Certifying the spin gap of a C₁₁H₇ radical with two squares and one pentagon in the Pariser–Parr–Pople model

The molecule is C₁₁H₇, with the SMILES [CH2]C1=C2C=C3C(=C)C=C3C2=C1. Its 11 carbons, numbered in that order, have one π orbital each, and the 13 bonds are 1–2–…–7, 8–9–10–11, 2–11, 3–10, 5–9 and 6–8. The Hamiltonian is H = −t Σ hᵢⱼ + U Σ nᵢ↑nᵢ↓ + Σ Vᵢⱼ(nᵢ − 1)(nⱼ − 1), where hᵢⱼ = Σσ (c†ᵢσ cⱼσ + h.c.) hops along a bond. Here t = 2.4 eV and U = 11.13 eV. The geometry is idealized as flat, with bonds of 1.4 Å, regular rings and radial bonds from the rings. The last sum has each pair of atoms once. At r Å apart, Vᵢⱼ is the Mataga–Nishimoto form U/(1 + Ur/14.4) rounded to 0.01 eV, which at the shortest distances gives 5.35 eV at 1.40 Å, 4.40 eV at 1.98 Å and 4.05 eV at 2.265 Å.

For 11 π electrons in this finite lattice model, E(S) is the lowest energy with total spin S. Which spin lies lowest, and by how much?

Bounds are rounded outwards (lower ones down, upper ones up). Gaps and ratios come from the rounded numbers.

The Hückel levels are −6.244, −4.800, −2.400 (twice), −0.994, 0, 0.816, 2.400 (twice), 5.428 and 5.794 eV, so 11 free electrons leave an open shell, with one in the orbital at 0 eV. That level is spanned by |3⟩ − |5⟩ + |8⟩ − |11⟩. The odd ring on atoms 3, 4, 5, 9 and 10 puts the graph outside Lieb's theorem. The table has the first four of the six possible spins.

S | multiplets | free electrons | E(S) ≤ (Lanczos vector)
1/2 | 104,544 | −33.68 | −20.561
3/2 | 81,675 | −31.87 | −19.573
5/2 | 24,200 | −27.07 | −16.677
7/2 | 2,904 | −22.27 | −13.824

The trial states suggest Δ = E(3/2) − E(1/2) ≈ 0.988 eV, but a positive lower bound on Δ needs a lower bound on E(3/2) above −20.561 eV. We minimize ⟨H⟩ over moments for which ⟨A†B⟩ is a positive semidefinite matrix, and verify the dual solution in interval arithmetic. The sector enters as ⟨A†Z⟩ = 0 for Z = Σnᵢ − 11 and the total Sᶻ − S and S⁺, which annihilate a multiplet's top state. Moments are averaged over the symmetry (1↔7, 2↔6, 3↔5, 8↔11, 9↔10). Rung 0 draws A and B from 1, cᵢσ, nᵢ, nᵢ↑nᵢ↓, cᵢ↑cᵢ↓ and the spins Sᵢ, and each later rung adds a family, all together with adjoints, spin-rotated images and i ↔ j.

rung | added | moments | seconds | E(1/2) ≥ | E(3/2) ≥ | Δ ≥ | Δ ≤
0 | – | 393 and 393 | 0.7 | −33.631 | −31.830 | −11.269 | 14.058
1 | nᵢ↓cᵢ↑ on the 11 atoms | 563 and 563 | 0.9 | −24.377 | −23.078 | −2.517 | 4.804
2 | c†ᵢσ cⱼσ′ and cᵢσ cⱼσ′ on the 13 bonds | 1757 and 1757 | 17 | −23.218 | −21.742 | −1.181 | 3.645
3 | Sᶻᵢcⱼ↑ + S⁻ᵢcⱼ↓ on the 13 bonds | 2465 and 2465 | 28 | −22.044 | −20.909 | −0.348 | 2.471
4 | nᵢcⱼ↑ on the 13 bonds | 3662 and 3662 | 75 | −21.690 | −20.572 | −0.011 | 2.117

No rung proves Δ > 0: the last leaves 0.999 eV between the bounds on E(3/2), which is 1.0 times the expected gap. The differences of each rung's two lower bounds, 1.299, 1.476, 1.135 and 1.118 eV from rung 1 on, are only estimates. At rung 2, a rotation-invariant mixture with only ⟨S²⟩ ≥ 15/4 has 751 moments and gives E(3/2) ≥ −23.388 eV, a loss of 1.646 eV. Keeping Sᶻ = 3/2 but dropping the condition on S⁺ gives −21.752 eV, a loss of 0.010 eV.

Some uncertified moments at rung 4, beside the symmetry-averaged trial states', are:

moment | S = 1/2, optimum | S = 1/2, trial | S = 3/2, optimum | S = 3/2, trial
⟨Sᶻ₁⟩ | 0.056 | 0.028 | 0.278 | 0.314
⟨Sᶻ₂⟩ | −0.015 | −0.024 | −0.013 | −0.063
⟨Sᶻ₃⟩ | 0.107 | 0.191 | 0.165 | 0.209
⟨Sᶻ₄⟩ | −0.026 | −0.088 | −0.003 | −0.103
⟨Sᶻ₈⟩ | 0.120 | 0.138 | 0.253 | 0.286
⟨Sᶻ₉⟩ | −0.005 | −0.039 | 0.069 | 0.056
⟨h₁₂⟩ | 1.370 | 1.474 | 1.097 | 1.116
⟨h₂₃⟩ | 0.694 | 0.604 | 0.768 | 0.732
⟨h₂,₁₁⟩ | 0.812 | 0.723 | 0.954 | 1.011
⟨h₃₄⟩ | 1.145 | 1.141 | 1.111 | 1.155
⟨h₃,₁₀⟩ | 0.794 | 0.760 | 0.720 | 0.604
⟨h₈₉⟩ | 1.052 | 1.200 | 0.797 | 0.707
⟨h₉,₁₀⟩ | 0.947 | 0.746 | 1.149 | 1.302
electrons per orbital at −2.400 | 1.853 | 1.829 | 1.792 | 1.820
electrons per orbital at −0.994 | 1.611 | 1.696 | 1.134 | 1.044
electrons per orbital at 0.000 | 0.977 | 1.002 | 0.989 | 0.999
electrons per orbital at 0.816 | 0.419 | 0.322 | 0.886 | 0.961
electrons per orbital at 2.400 | 0.146 | 0.164 | 0.207 | 0.186

For the plain Hubbard model on the same graph, in units of t, the first rungs give these lower bounds on Δ.

model | E(1/2) ≤ | E(3/2) ≤ | difference | rung 1 | rung 2 | rung 3
Hubbard, U = 1t | −11.551 | −10.985 | 0.566 | 0.402 | 0.402 | 0.478
Hubbard, U = 2t | −9.499 | −9.059 | 0.440 | −0.053 | −0.041 | 0.207
Hubbard, U = 4t | −6.599 | −6.283 | 0.316 | −0.696 | −0.652 | −0.116